Anisotropic Rabi model: bounds on ⟨σz⟩

A doublet (σz = ±1, σ₊ = σ₋† = |↑⟩⟨↓|) couples to an untruncated oscillator a. In units of a's quantum,
H = a†a + σz + 0.8(aσ₊ + a†σ₋) + (a†σ₊ + aσ₋).
Enclose ⟨σz⟩ in the lowest of the states that H connects to |0,↓⟩ (no quanta).

Bounds are rounded outwards (lower ones down, upper ones up), and pivots are rounded down. Widths come from the printed numbers.

aσ₊ annihilates |0,↓⟩, and a†σ₊ and a†σ₋ alternately generate |0,↓⟩, |1,↑⟩, |2,↓⟩, |3,↑⟩, |4,↓⟩, …. In this chain d(n) = ⟨n|H|n⟩ and β(n) = ⟨n−1|H|n⟩², counting sites from 0.
|2j,↓⟩: d(2j) = 2j − 1, β(2j) = 0.64(2j).
|2j+1,↑⟩: d(2j+1) = (2j+1) + 1 = 2j + 2, β(2j+1) = 2j+1.
Thus d = −1, 2, 1, 4, 3, 6, 5, 8, … and β = 0, 1, 1.28, 3, 2.56, 5, 3.84, 7, ….

The lowest state is a trial state for H + εσz, whose lowest level therefore obeys E(ε) ≤ E(0) + ε⟨σz⟩. So E(0) is needed from above, and E(±ε) from below. The state ψ = (100, −38, 25, −9, 4, −1) has Σψ² = 12167 and Σdψ² = −10000 + 2888 + 625 + 324 + 48 + 6 = −6109, and the links subtract 2(3800√1 + 950√1.28 + 225√3 + 36√2.56 + 4√5) ≥ 10662.1, so ⟨H⟩ ≤ (−6109 − 10662.1)/12167 ≤ −1.3784. Its own value of σz, (−10000 + 1444 − 625 + 81 − 16 + 1)/12167 ≈ −0.749, is no bound.

For ε = 0.05, d(2j) = 2j − 1.05 and d(2j+1) = 2j + 2.05. For any weight q > 0, a link can lower the energy by at most qψ(n)² + (β/q)ψ(n−1)², by a completed square. So H ≥ diag R, with R(n) = d(n) − q(n) − β(n+1)/q(n+1) and q(0) = 0. The weights q(2j) = 0.625(2j) and q(2j+1) = 0.625(2j+1) give
R(2j) = 2j − 1.05 − 0.625(2j) − 1.6 = 0.75j − 2.65,
R(2j+1) = 2j + 2.05 − 0.625(2j+1) − 1.024 = 0.75j + 0.401.
Beyond site 5, R(n) ≥ R(6) = −0.4 ≥ x = −1.4166, so there the pivots of H − x, eliminated inwards by p(n) = d(n) − x − β(n+1)/p(n+1), are at least q(n). From q(6) = 3.75, rounding down:
p(5): 7.4666 − 3.84/3.75 → 6.4426
p(4): 4.3666 − 5/6.4426 → 3.5905
p(3): 5.4666 − 2.56/3.5905 → 4.7536
p(2): 2.3666 − 3/4.7536 → 1.7354
p(1): 3.4666 − 1.28/1.7354 → 2.729
p(0): 0.3666 − 1/2.729 → 0.0001
All are positive, so E(0.05) ≥ −1.4166.

For ε = −0.05, d(2j) = 2j − 0.95 and d(2j+1) = 2j + 1.95. The same q gives R(2j) = 0.75j − 2.55 and R(2j+1) = 0.75j + 0.301. Beyond site 5, R(n) ≥ R(6) = −0.3 ≥ x = −1.3416, and from q(6) = 3.75:
p(5): 7.2916 − 3.84/3.75 → 6.2676
p(4): 4.3916 − 5/6.2676 → 3.5938
p(3): 5.2916 − 2.56/3.5938 → 4.5792
p(2): 2.3916 − 3/4.5792 → 1.7364
p(1): 3.2916 − 1.28/1.7364 → 2.5544
p(0): 0.3916 − 1/2.5544 → 0.0001
So E(−0.05) ≥ −1.3416.

Hence ⟨σz⟩ ≥ (−1.4166 + 1.3784)/0.05 = −0.764 and ⟨σz⟩ ≤ (−1.3784 + 1.3416)/0.05 = −0.736. With more digits in the energies:
last site kept | ε | lower | upper | width/range of σz
2 | ±0.1 | −2.05 | 0.64 | 1.3
2 | ±0.01 | −14.0 | 12.6 | 13
2 | ±0.001 | −134 | 133 | 134
5 | ±0.1 | −0.765 | −0.733 | 0.016
5 | ±0.01 | −0.766 | −0.733 | 0.017
5 | ±0.001 | −0.90 | −0.60 | 0.15
11 | ±0.1 | −0.764 | −0.735 | 0.015
11 | ±0.01 | −0.7513 | −0.7484 | 0.0015
11 | ±0.001 | −0.75004 | −0.74975 | 1.5e-4

The curvature −E″(0) ≈ 0.28 adds about 0.28|ε| to the width at small ε, while errors in the energies are divided by |ε|. From the row with last site 11 and ε = ±0.001, −0.75004 ≤ ⟨σz⟩ ≤ −0.74975.